Temple's bound with a proved gap for a 12-site piece of the triangular lattice in the Hubbard model

The sites, with one orbital each, lie on a triangular grid:

 1   2   3   4
   5       6   7
     8   9  10  11
  12

The 18 nearest-neighbour bonds are 1–2–3–4, 6–7, 8–9–10–11, 1–5, 2–5, 3–6, 4–6, 4–7, 5–8, 6–9, 6–10, 7–10, 7–11 and 8–12. The Hamiltonian is H = −t Σ hᵢⱼ + U Σ nᵢ↑nᵢ↓, where hᵢⱼ = Σσ (c†ᵢσ cⱼσ + h.c.) hops along a bond. Here t = 1 and U = 3, so energies are in units of t.

With four electrons and total spin 0, this finite lattice model has 1,716 multiplets, with energies E₀ ≤ E₁ ≤ …. We bound E₀ from both sides, using only products of the Hamiltonian with vectors.

Bounds are rounded outwards: lower ones (including Temple's ρ) down, and upper ones (the mean energies) up. Differences and percentages come from the printed numbers.

Temple's inequality says that a state with mean energy m and variance σ² gives E₀ ≥ m − σ²/(ρ − m), provided that m < ρ ≤ E₁. It follows from ⟨(H − E₀)(H − ρ)⟩ ≥ 0. A Ritz value for E₁ is an upper bound, so it can't serve as ρ. But the repulsion is positive, so no level Eⱼ falls as U grows, and at U = 0 all are known. The one-electron levels are −3.5092, −2.3168, −1.6237, −1.0827, −0.4195, 0.2225, 0.6072, 1.1366, 1.3485, 1.5923, 1.8118 and 2.2330. Listing their occupations from the lowest up, the free singlets begin:

level | occupations | energy
E₀ | 22 | −11.6520
E₁ | 211 | −10.9589
E₂ | 2101 | −10.4179
E₃ | 202 | −10.2658
E₄ | 121 | −9.7665
E₅ | 21001 | −9.7547

The free E₁ gives ρ = −10.959, but at U = 3 the best trial state has m = −10.763540, which is above it. So start from E₂ ≥ −10.418 and raise U in steps, with the start and the steps planned from the numerical low spectrum up to the final U. Eⱼ ≥ x means that at most j levels lie below x, so finding i of them in a window under x leaves at most j − i below the window, there and at all larger U. Residuals verify each value to 10⁻⁴ (<0.01 s in all, without the planning).

U | known | eigenvalues found below that | conclusion
1.9 | E₂ ≥ −10.418 | −10.4226 | E₁ ≥ −10.423

So ρ = −10.423 is valid at U = 3. The trial states are Lanczos vectors grown from the free ground singlet, which has Σ⟨nᵢ↑nᵢ↓⟩ = 0.0450 + 0.0745 + 0.0112 + 0.0145 + 0.0958 + 0.0677 + 0.0478 + 0.0119 + 0.0080 + 0.0410 + 0.0065 + 0.0004 = 0.4243, and so m ≈ −11.6520 + 3×0.4243. The tridiagonal matrix begins with −10.38, −1.44, 0.02, 2.10, −1.33 on its diagonal and 1.71, 2.97, 6.66, 5.48 beside it. Lehmann's bound is Temple's for the vector of the same Krylov space that makes it highest. Widths are shares of the 0.385 that m gains in all.

Lanczos steps | m ≥ E₀ | σ² | ρ − m | Temple | width | Lehmann | width
0 | −10.379 | 2.94 | −0.044 | no bound | – | no bound | –
1 | −10.697 | 0.293 | 0.274 | −11.77 | 279% | −11.69 | 258%
2 | −10.726 | 0.134 | 0.303 | −11.17 | 115% | −11.03 | 79%
3 | −10.742 | 0.0572 | 0.319 | −10.93 | 49% | −10.86 | 31%
4 | −10.7525 | 0.0312 | 0.3295 | −10.848 | 25% | −10.801 | 13%
6 | −10.7605 | 0.00902 | 0.3375 | −10.788 | 7.1% | −10.773 | 3.2%
8 | −10.7624 | 0.00275 | 0.3394 | −10.7706 | 2.1% | −10.7658 | 0.88%
10 | −10.7631 | 0.00133 | 0.3401 | −10.7671 | 1.0% | −10.7643 | 0.31%
12 | −10.76342 | 0.000445 | 0.34042 | −10.7648 | 0.36% | −10.76383 | 0.11%
15 | −10.7635342 | 0.000033 | 0.3405342 | −10.763632 | 0.025% | −10.763583 | 0.013%
20 | −10.763540 | 0.00000019 | 0.340540 | −10.763541 | 0.00026% | −10.763541 | 0.00026%

Taking E₀ ≈ −10.763540, after three steps the upper bound is off by 0.022 and Temple's by 0.17. The inequality allows the admixed states to sit at ρ, 0.341 above E₀, while their typical excitation energy σ²/(m − E₀) is 0.0572/0.022 ≈ 2.6. The numerical E₁ ≈ −10.206 in place of ρ would narrow Temple's last bracket by a factor of 1.64. Temple's result is −10.763541 ≤ E₀ ≤ −10.763540. This singlet is nondegenerate, with the next at least 0.340540 higher.